At which order in the interaction does each density-matrix bound fail? H₂PPH⁺ with its H1–P1–P2–H2 dihedral at 70°, (6e, 6o)

The model geometry is planar Cs, with these bond lengths in Å: P1–P2 2.00; P1–H1 1.43; P2–H2 1.41; P2–H3 1.40. Angles: H2–P2–P1 127°, H3–P2–P1 120°, H1–P1–P2 90°. Dihedral: H2–P2–P1–H1 0°. From there the two halves turn rigidly about P1–P2, until the dihedral H1–P1–P2–H2 is 70°. H is the Coulomb Hamiltonian of 6 electrons in the 6 active orbitals of a singlet CASSCF/cc-pVDZ solution, with 13 inner orbitals kept full. The orbitals listed are the canonical Hartree–Fock orbitals of this H. This finite model is defined by its integrals in double precision, and its lower bounds say nothing about the continuum.

Orbitals (main atomic weights):
1: σ(P1–P2, P2–H3); P2 3s 35%, H3 1s 25%, P2 3p 19%
2: σ(P1–P2, P2–H3); P2 3p 46%, P1 3p 32%
3: π(P1–P2); P2 3p 53%, P1 3p 41%
4: π*(P1–P2); P1 3p 50%, P2 3p 44%
5: σ*(P1–P2, P2–H3); P1 3p 37%, P2 3s 28%
6: σ*(P2–H3); P2 3p 43%, H3 1s 39%

The determinant Φ with occupations |222000⟩ lies at −682.8389 hartree. E is H's lowest singlet eigenvalue, in millihartree (mEh) from there, and −E will be called the correlation energy. Now let F be Φ's Fock operator and H(λ) = F + λ(H − F), with integrals again in double precision. E(λ) is its lowest singlet eigenvalue minus ⟨Φ|H(λ)|Φ⟩. How do the lower bounds on E(λ)/λ² depend on λ?

Energy bounds are rounded outwards (lower ones down, upper ones up). The gaps and percentages that follow come from the printed numbers.

⟨H⟩ is linear in the one- and two-electron density matrices (the moments), so its minimum under conditions that every state obeys is a lower bound, here certified in interval arithmetic. The minimizing moments are called the optimum. With annihilators a, occupations n = a†a and their total N, ⟨B†B⟩ ≥ 0 for any linear combination B of monomials aa (D), a†a† (Q) or a†a (G). For aaa (T1) or a†aa (T2), the three-electron terms cancel in ⟨B†B + BB†⟩ ≥ 0. The moments are spin-invariant, and obey the sum rules ⟨X(N − 6)⟩ = ⟨XS_z⟩ = 0 for X = 1 or a†a.

The orbital energies are −952, −783, −569, −239, 61, 307 mEh. As λ → 0, E/λ² tends to the MP2 energy. In it, moving electrons i,j → a,b gives −c(x² + y² − xy)/Δ, with the repulsion integrals x = (i,a|j,b) and y = (i,b|j,a), the rise Δ in orbital energies, and c = 1, 2 or 4 orderings of the indices. The largest terms are:
3,3 → 4,4: (3,4|3,4) = 95, so −95²/660 = −13.7
2,3 → 4,5: (2,4|3,5) = −8 and (2,5|3,4) = −51, so −4×(8² + 51² − 8×51)/1174 = −7.7
1,3 → 4,5: (1,4|3,5) = 24 and (1,5|3,4) = 43, so −4×(24² + 43² − 24×43)/1343 = −4.1
1,2 → 5,6: (1,5|2,6) = 50 and (1,6|2,5) = 29, so −4×(50² + 29² − 50×29)/2103 = −3.6
2,3 → 4,6: (2,4|3,6) = 10 and (2,6|3,4) = 36, so −4×(10² + 36² − 10×36)/1420 = −2.9
2,2 → 6,6: (2,6|2,6) = 73, so −73²/2180 = −2.4
2,2 → 5,5: (2,5|2,5) = 62, so −62²/1688 = −2.3
From unrounded integrals, all terms add up to −46.48 (uncertified).

Bounds on E/λ², from above by the numerically exact full-CI state Ψ, with each gap as a share of that correlation energy. Pauli caps each spin orbital at one electron, and – was not solved.
λ | weight of Φ | upper | D+Pauli | DQ | DG | DQG | DQG+T1 | DQG+T1+T2
1/32 | 0.99996 | −46.988 | −21060 (44720%) | −136.9 (191%) | −50.84 (8.2%) | −49.77 (5.9%) | −47.276 (0.61%) | –
1/16 | 0.99983 | −47.508 | −10753 (22534%) | −137.2 (189%) | −51.42 (8.2%) | −50.33 (5.9%) | −47.796 (0.61%) | –
1/8 | 0.9993 | −48.5927 | −5600 (11424%) | −138.2 (184%) | −52.64 (8.3%) | −51.50 (6.0%) | −48.885 (0.60%) | −48.5931 (0.00082%)
1/4 | 0.9967 | −50.9609 | −3022 (5830%) | −141.2 (177%) | −55.32 (8.6%) | −54.09 (6.1%) | −51.280 (0.63%) | −50.9630 (0.0041%)
1/2 | 0.9827 | −56.7439 | −1734 (2956%) | −152.0 (168%) | −62.03 (9.3%) | −60.50 (6.6%) | −57.219 (0.84%) | −56.7578 (0.024%)
1 | 0.847 | −76.6839 | −1115 (1354%) | −190.3 (148%) | −85.15 (11%) | −82.85 (8.0%) | −78.004 (1.7%) | −76.8071 (0.16%)
2 | 0.098 | −159.152 | −790 (396%) | −489 (207%) | −173.50 (9.0%) | −169.05 (6.2%) | −161.99 (1.8%) | −160.199 (0.66%)
−1/2 | 0.9926 | −39.8418 | −1938 (4764%) | −135.4 (240%) | −43.06 (8.1%) | −42.19 (5.9%) | −40.241 (1.0%) | −39.8451 (0.0083%)
−1 | 0.978 | −35.0478 | −1145 (3167%) | −137.5 (292%) | −37.99 (8.4%) | −37.24 (6.3%) | −35.608 (1.6%) | −35.0613 (0.039%)
seconds at λ = 1 | – | – | 0.1 | 0.2 | 0.2 | 0.2 | 0.4 | 2.4

If a gap in E goes as λᵖ, then doubling λ multiplies the gap in E/λ² by 2ᵖ⁻².
conditions | λ | p
D+Pauli | 1/32 to 1/16 | 2 + log₂(10705.492/21013.012) = 1.0
DQ | 1/32 to 1/16 | 2 + log₂(89.692/89.912) = 2.0
DG | 1/32 to 1/16 | 2 + log₂(3.912/3.852) = 2.0
DQG | 1/32 to 1/16 | 2 + log₂(2.822/2.782) = 2.0
DQG+T1 | 1/32 to 1/16 | 2 + log₂(0.288/0.288) = 2.0
DQG+T1+T2 | 1/4 to 1/2 | 2 + log₂(0.0139/0.0021) = 4.7
To judge by these couplings: D+Pauli fails already at first order; DQ, DG, DQG and DQG+T1 get the second-order (MP2) term wrong; DQG+T1+T2 has an error that falls much faster than λ².

An eigenvalue is the least value of a condition's mean square over B with coefficients of norm 1. These are uncertified, like the moments below (– if above −10⁻⁵).
λ | 1/8 | 1/4 | 1/2 | 1 | 2 | −1/2 | −1
G at the DQ optimum | −0.0081 | −0.035 | −0.15 | −0.58 | −1.9 | −0.095 | −0.31
T1 at the DQG optimum | −0.00004 | −0.00019 | −0.0010 | −0.0066 | −0.060 | −0.00045 | −0.0015
T2 at the DQG optimum | −0.00006 | −0.00026 | −0.0015 | −0.011 | −0.092 | −0.00062 | −0.0021

At λ = 1/4, the DQ optimum violates G, for example on orbitals 4 [π*(P1–P2)] and 5 [σ*(P1–P2, P2–H3)]. Take B₁ = a†₅↓a₄↓ and B₂ = a†₄↑a₅↑.
rounded mean of | Ψ | DQ
B₁†B₁ = n₄↓(1−n₅↓) = n₄↓ − n₄↓n₅↓ | 0.0022 | 0.0000
B₂†B₂ = (1−n₄↑)n₅↑ = n₅↑ − n₄↑n₅↑ | 0.0006 | −0.0001
B₁†B₂ = a†₄↓a₅↓a†₄↑a₅↑ = a†₄↑a†₄↓a₅↓a₅↑ | 0.0004 | 0.0013
The last column's −0.0001 for B₂ is already impossible, and the cross term makes it worse. For B = B₁ − B₂, ⟨B†B⟩ = 0.0000 − 0.0001 − 2×0.0013 = −0.0027, against 0.0020 in Ψ.

At λ = 1/4, the DQG optimum violates T1, for example on orbitals 1, 2 [σ(P1–P2, P2–H3)], 3 [π(P1–P2)], 5 [σ*(P1–P2, P2–H3)] and 6 [σ*(P2–H3)]. Take B₁ = a₆↑a₃↑a₁↑ and B₂ = a₅↑a₃↑a₂↑ (braces are anticommutators).
rounded mean of | Ψ | DQG
{B₁†, B₁} = n₁↑n₃↑n₆↑ + (1−n₁↑)(1−n₃↑)(1−n₆↑) = 1 − n₁↑ − n₃↑ − n₆↑ + n₁↑n₃↑ + n₁↑n₆↑ + n₃↑n₆↑ | 0.000199 | 0.000187
{B₂†, B₂} = n₂↑n₃↑n₅↑ + (1−n₂↑)(1−n₃↑)(1−n₅↑) | 0.000209 | 0.000135
{B₁†, B₂} = [n₃↑ + (1−n₃↑)]a†₁↑a†₆↑a₅↑a₂↑ = a†₁↑a†₆↑a₅↑a₂↑ | −0.000196 | −0.000199
In the last column the cross term's size exceeds the Cauchy–Schwarz limit √(0.000187×0.000135) = 0.000159. For B = B₁ + B₂, ⟨B†B + BB†⟩ = 0.000187 + 0.000135 − 2×0.000199 = −0.000076, against 0.000016 in Ψ.

At λ = 1/4, the DQG optimum violates T2, for example on orbitals 2 [σ(P1–P2, P2–H3)], 3 [π(P1–P2)], 4 [π*(P1–P2)], 5 [σ*(P1–P2, P2–H3)] and 6 [σ*(P2–H3)]. Take B₁ = a†₄↓a₆↑a₅↑ and B₂ = a†₃↓a₆↑a₂↑.
rounded mean of | Ψ | DQG
{B₁†, B₁} = (1−n₄↓)n₅↑n₆↑ + n₄↓(1−n₅↑)(1−n₆↑) = n₄↓ − n₄↓n₅↑ − n₄↓n₆↑ + n₅↑n₆↑ | 0.001990 | 0.001998
{B₂†, B₂} = n₂↑(1−n₃↓)n₆↑ + (1−n₂↑)n₃↓(1−n₆↑) | 0.000250 | 0.000147
{B₁†, B₂} = [n₆↑ + (1−n₆↑)]a†₃↓a†₅↑a₄↓a₂↑ = a†₃↓a†₅↑a₄↓a₂↑ | 0.000511 | 0.000574
In the last column the cross term's size exceeds the Cauchy–Schwarz limit √(0.001998×0.000147) = 0.000542. For B = B₁ − 3B₂, ⟨B†B + BB†⟩ = 0.001998 + 9×0.000147 − 6×0.000574 = −0.000123, against 0.001174 in Ψ.

At λ = 2, the DQ optimum violates G, for example on orbitals 1, 2 [σ(P1–P2, P2–H3)]. Take B₁ = a†₂↓a₁↓ and B₂ = a†₁↑a₂↑.
rounded mean of | Ψ | DQ
B₁†B₁ = n₁↓(1−n₂↓) = n₁↓ − n₁↓n₂↓ | 0.124 | −0.084
B₂†B₂ = (1−n₁↑)n₂↑ = n₂↑ − n₁↑n₂↑ | 0.130 | −0.084
B₁†B₂ = a†₁↓a₂↓a†₁↑a₂↑ = a†₁↑a†₁↓a₂↓a₂↑ | 0.035 | −0.573
The last column's −0.084 for B₁ is already impossible, and the cross term makes it worse. For B = B₁ + B₂, ⟨B†B⟩ = −0.084 − 0.084 − 2×0.573 = −1.314, against 0.324 in Ψ.

At λ = −1, the DG optimum violates Q, for example on orbitals 2 [σ(P1–P2, P2–H3)], 3 [π(P1–P2)], 4 [π*(P1–P2)] and 5 [σ*(P1–P2, P2–H3)]. Take B₁ = a†₅↑a†₅↓, B₂ = a†₄↑a†₄↓, B₃ = a†₃↑a†₃↓ and B₄ = a†₂↑a†₂↓.
rounded mean of | Ψ | DG
B₁†B₁ = (1−n₅↑)(1−n₅↓) = 1 − n₅↑ − n₅↓ + n₅↑n₅↓ | 0.9899 | 0.9900
B₂†B₂ = (1−n₄↑)(1−n₄↓) = 1 − n₄↑ − n₄↓ + n₄↑n₄↓ | 0.9823 | 0.9826
B₃†B₃ = (1−n₃↑)(1−n₃↓) = 1 − n₃↑ − n₃↓ + n₃↑n₃↓ | 0.0092 | 0.0100
B₄†B₄ = (1−n₂↑)(1−n₂↓) = 1 − n₂↑ − n₂↓ + n₂↑n₂↓ | 0.0019 | 0.0017
B₁†B₂ = a₅↓a₅↑a†₄↑a†₄↓ = a†₄↑a†₄↓a₅↓a₅↑ | 0.0024 | 0.0037
B₁†B₃ = a₅↓a₅↑a†₃↑a†₃↓ = a†₃↑a†₃↓a₅↓a₅↑ | 0.0185 | 0.0259
B₁†B₄ = a₅↓a₅↑a†₂↑a†₂↓ = a†₂↑a†₂↓a₅↓a₅↑ | 0.0299 | 0.0362
B₂†B₃ = a₄↓a₄↑a†₃↑a†₃↓ = a†₃↑a†₃↓a₄↓a₄↑ | 0.0916 | 0.0974
B₂†B₄ = a₄↓a₄↑a†₂↑a†₂↓ = a†₂↑a†₂↓a₄↓a₄↑ | 0.0105 | 0.0131
B₃†B₄ = a₃↓a₃↑a†₂↑a†₂↓ = a†₂↑a†₂↓a₃↓a₃↑ | 0.0017 | 0.0000
For B = B₁ + B₂ − 11B₃ − 10B₄, the last column gives ⟨B†B⟩ = 0.9900 + 0.9826 + 121×0.0100 + 100×0.0017 + 2×0.0037 − 22×0.0259 − 20×0.0362 − 22×0.0974 − 20×0.0131 + 220×0.0000 = −0.3386, against 0.4240 in Ψ.

The DQ gap is 13 times the DG gap with repulsion (λ = 1), and 35 times it with attraction (λ = −1).